A donor in a parabolic well

The confinement has ω_z = 4. In effective atomic units and without spin, H = ½p² + 8z² − 1/r. Enclose E, the second level with L_z = m = 0 and even parity under z → −z, in the 3D continuum.

Bounds, including intermediate ones, are rounded outwards (lower ones down, upper ones up). Gaps and percentages come from the printed numbers.

Expanded, H = H₀ − 1/r with H₀ = ½p² + 8z². Its spectrum in the sector starts at E₀ = 0.5·4 = 2.

Dropping the harmonic terms leaves the Coulomb level n = 2, so E ≥ −1/8. Giving 0.16p² to the attraction puts its level n = 2 at −0.125/0.32. Then H₀ − 0.16p² starts at 2·√0.68 ≥ 1.6492. Together, E ≥ 1.2585.

To prove E ≥ ε, show that H − ε has at most one negative eigenvalue. For a share t of the kinetic energy, write H − ε = [t(p² + λ²)/2 − 1/r] + W. The bracket is diagonal in the Sturmians, which are Coulomb functions with the common exponent λ and ⟨1/r⟩ = 1. Its entries are tλn − 1, with n = radial nodes + ℓ + 1, so only the first few are negative. If W ≥ 0, then W ≥ WP(PWP)⁻¹PW for any projector P (Aronszajn), and with P on a few Sturmians that leaves a finite matrix. For one function φ, with w = ⟨s, Wφ⟩ on each Sturmian s, the determinant changes sign, so that one negative eigenvalue is lifted, if ⟨φ, Wφ⟩ + Σw²/(tλn − 1) < 0. Sturmians left out of a table have w = 0.

Take t = 0.31, λ = 1.5 and ε = 1.31. Then H₀ − 0.155p² starts at 2·√0.69 ≥ 1.6613. That is at least ε + tλ²/2 = 1.65875, so W ≥ 0. For the single Sturmian φ with nℓ = 2s,
  Wφ = [2.07/r − 2.435 + 8z²]φ.
The table has each operator's element between s and φ at λ = 1. By scaling, w is their sum with the weights −2.435/1.5 ≈ −1.6233 and 8/1.5³ ≈ 2.3704, plus 2.07 for s = φ.
s (nℓ) | overlap | z² | w | tλn − 1 | w²/(tλn − 1)
1s | −√2/2 | −3√2/2 | −3.881 | −0.535 | −28.15
2s | 2 | 7 | 15.42 | −0.07 | −3397
3s | −√6/2 | −4√6 | −21.24 | 0.395 | 1142
3d | 0 | −5√3 | −20.53 | 0.395 | 1067
4s | 0 | 9√2/2 | 15.09 | 0.86 | 264.8
4d | 0 | 6√2 | 20.11 | 0.86 | 470.2
5s | 0 | −√10/2 | −3.748 | 1.325 | 10.60
5d | 0 | −√7 | −6.271 | 1.325 | 29.68
The last column and ⟨φ, Wφ⟩ = 15.42 add up to −430 < 0. That lifts one of the two negative eigenvalues, so E ≥ 1.31.

Now P takes all Sturmians with n ≤ N. The upper bound is Rayleigh–Ritz's in the same shells, with its own λ, and both are checked in interval arithmetic.
N | functions | λ | t | lower | upper | gap/binding | seconds, given λ
2 | 2 | 2.4 | 0.14 | 1.45 | 8.5 | 41 | 0.008
3 | 4 | 1.9 | 0.17 | 1.51 | 4.6 | 18 | 0.009
5 | 9 | 2.5 | 0.091 | 1.62 | 3.1 | 8.7 | 0.009
7 | 16 | 3 | 0.056 | 1.69 | 2.48 | 4.6 | 0.009
10 | 30 | 4 | 0.028 | 1.747 | 2.23 | 2.8 | 0.01
14 | 56 | 3 | 0.041 | 1.774 | 2.01 | 1.4 | 0.02
20 | 110 | 3 | 0.038 | 1.790 | 1.888 | 0.57 | 0.03
28 | 210 | 5 | 0.0145 | 1.803 | 1.846 | 0.25 | 0.1
40 | 420 | 5 | 0.0133 | 1.819 | 1.8314 | 0.073 | 0.5
51 | 676 | 6 | 0.0091 | 1.8259 | 1.8293 | 0.020 | 0.8
The binding energy obeys 0.1707 ≤ E₀ − E ≤ 0.1741, and relative gaps use its lower end. The earlier lower bounds fall short of the best upper one by 1140% (free atom), 334% (shared kinetic energy) and 304% (one-function projection).

Keeping only the lowest angular momenta, at N = 28 and the same λ, with t searched afresh:
max ℓ | its weight in ψ at N = 51 (uncertified) | lower | upper
0 | 0.2459 | 1.17 | 6.6
2 | 0.2324 | 1.48 | 3.9
4 | 0.1783 | 1.62 | 3.0
6 | 0.1234 | 1.68 | 2.46
8 | 0.0810 | 1.53 | 2.23

The best Ritz function's moments (uncertified) are ⟨1/r⟩ ≈ 0.321, ⟨x² + y²⟩ ≈ 23.0 and ⟨z²⟩ ≈ 0.124.

Other levels, bounded the same way:
sector | level | lower | upper | level − E ≥ | ≤
m = 0, odd in z | 1 | 5.35878 | 5.35881 | 3.52948 | 3.53291
m = 1, even in z | 1 | 1.7853 | 1.7899 | −0.0440 | −0.0360
m = 0, even in z | 1 | 1.03713 | 1.03714 | −0.79217 | −0.78876

Varying a factor on the confining frequencies:
factor | E₀ | binding at least | at most
0.3 | 0.6 | 0.15663 | 0.15673
0.7 | 1.4 | 0.1661 | 0.1705
1 | 2 | 0.1707 | 0.1741